The monomer–dimer gas on the square lattice with two types of bond

The infinite square lattice has a site at each integer (r₁,r₂). Sites that differ by (1,0) share a bond of type 1, and those that differ by (0,1) share a bond of type 2. Dimers cover bonds, no two sharing a site, with activity 3z on type 1 and z on type 2, where z = 1. Bound the pressure p = lim (ln Z)/N per site.

Bounds are rounded outwards (lower ones down, upper ones up). Gaps and percentages come from the printed numbers.

By Heilmann–Lieb the matching polynomial's roots are real, with squares x ≤ 4×7 = 28, as a path continues along bonds of total weight at most 7. So p is the mean of g(x) = ½ ln(1 + x), whose derivatives alternate in sign. By Godsil, ⟨xᵏ⟩ counts closed walks of length 2k on the tree of self-avoiding paths, each outward step weighted by its activity over z.

From any site, the paths of 1, 2, … steps weigh 8, 44, 248, 1316, 7064, and the closed walks of 2, 4, … steps 8, 8² + 2×3×5 + 2×7 = 108, 8³ + 2×8×44 + 2×3×5² + 2×7² + 248 = 1712, then 29380 and 528528.
With one ring of 4 bonds per cell, of total weight 9, the mean first departs from that on the tree of all non-reversing paths at k = 4: 29452 − 8×9 = 29380.

For k = 0, 1, …, the moments mₖ = ⟨xᵏ⟩ begin 1, 8, 108, 1712, 29380, 528528, 9807792, 186036768. The means of (28 − x)xᵏ begin 20, 116, 1312, 18556, 294112, 4990992.

A Gauss, Radau or Lobatto rule replaces the spectrum by a few weighted nodes with the same moments up to order K, fixing none, one or both ends of x's range as nodes. The others are the roots of a polynomial that is orthogonal under the weight which vanishes at those ends. The rule integrates a Hermite interpolant of g, whose remainder has one sign, so rules with a node at 0 give lower bounds and the others upper bounds.
K = 1: Lobatto gives (5/7) g(0) + (2/7) g(28), so p ≥ 0.481.
   Gauss gives g(8), so p ≤ 1.099.
K = 2: Radau gives (11/27) g(0) + (16/27) g(27/2), so p ≥ 0.792.
   Radau gives (100/111) g(29/5) + (11/111) g(28) ≈ 0.8635 + 0.1668, so p ≤ 1.031.
K = 3: Lobatto gives (799/2296) g(0) + 0.6145 g(328/29) + (127/3388) g(28) ≈ 0 + 0.771 + 0.063, so p ≥ 0.834.
   Gauss, from the roots of 11x² − 212x + 508, gives 0.6198 g(2.804) + 0.3802 g(16.47) ≈ 0.414 + 0.544, so p ≤ 0.958.
K = 4: Radau, from the roots of 127x² − 3134x + 15131, gives 0.2495 g(0) + 0.4848 g(6.585) + 0.26573 g(18.092) ≈ 0 + 0.49114 + 0.39185, so p ≥ 0.882.
   Radau, from the roots of 799x² − 13683x + 26947, gives 0.5593 g(2.270) + 0.4267 g(14.85) + 0.01397 g(28) ≈ 0.331 + 0.590 + 0.024, so p ≤ 0.945.
K = 5: Lobatto, from the roots of 26947x² − 610720x + 2596863, gives 0.2262 g(0) + 0.4598 g(5.671) + 0.3089 g(16.99) + 0.005125 g(28) ≈ 0 + 0.436 + 0.446 + 0.009, so p ≥ 0.891.
   Gauss, from the roots of 3775x³ − 113736x² + 846387x − 950408, gives 0.4258 g(1.360) + 0.3769 g(9.712) + 0.1973 g(19.06) ≈ 0.183 + 0.447 + 0.296, so p ≤ 0.926.
K = 6: Radau, from the roots of 237602x³ − 8432903x² + 84717352x − 211636355, gives 0.17897 g(0) + 0.37026 g(3.750) + 0.29697 g(12.08) + 0.15380 g(19.66) ≈ 0 + 0.288 + 0.382 + 0.233, so p ≥ 0.903.
   Radau, from the roots of 4112051x³ − 115874161x² + 784668396x − 764892653, gives 0.3938 g(1.168) + 0.3722 g(8.697) + 0.2322 g(18.31) + 0.001836 g(28) ≈ 0.152 + 0.423 + 0.344 + 0.003, so p ≤ 0.922.

Gaps are relative to the last row's midpoint, p ≈ 0.912, and some odd K are skipped.
K | p ≥ | p ≤ | gap/p
6 | 0.903 | 0.922 | 2.1%
7 | 0.905 | 0.917 | 1.3%
8 | 0.9088 | 0.9151 | 0.69%
10 | 0.9107 | 0.9129 | 0.24%
12 | 0.91134 | 0.91213 | 0.087%
These rules and 12 exact moments took 0.08 s. The Mayer series begins 4 − 27 + 856/3 − 7345/2 ≈ −3410, with growing terms. At K = 8, knowing only x ≤ 56 gives p ≤ 0.9158, and having no ceiling p ≤ 0.9163, which multiply the gap by 1.1 and 1.2.

The covered share of the sites is ρ = ⟨zx/(1 + zx)⟩. Its derivatives in x alternate too, and the rules without the top node are Padé approximants. These are the first few.
ρ ≤ 8z/(1 + 8z) ≤ 0.8889
ρ ≥ 16z/(2 + 27z) ≥ 0.5517
ρ ≤ (88z + 508z²)/(11 + 212z + 508z²) ≤ 0.8154
ρ ≥ (1016z + 11356z²)/(127 + 3134z + 15131z²) ≥ 0.6726
ρ ≤ (30200z + 502188z² + 950408z³)/(3775 + 113736z + 846387z² + 950408z³) ≤ 0.7746
K = 12 gives 0.7377 ≤ ρ ≤ 0.7420. The Bethe approximation, which ignores rings, gives p ≈ 0.9102, and that lies 0.13% of p below the lower bound.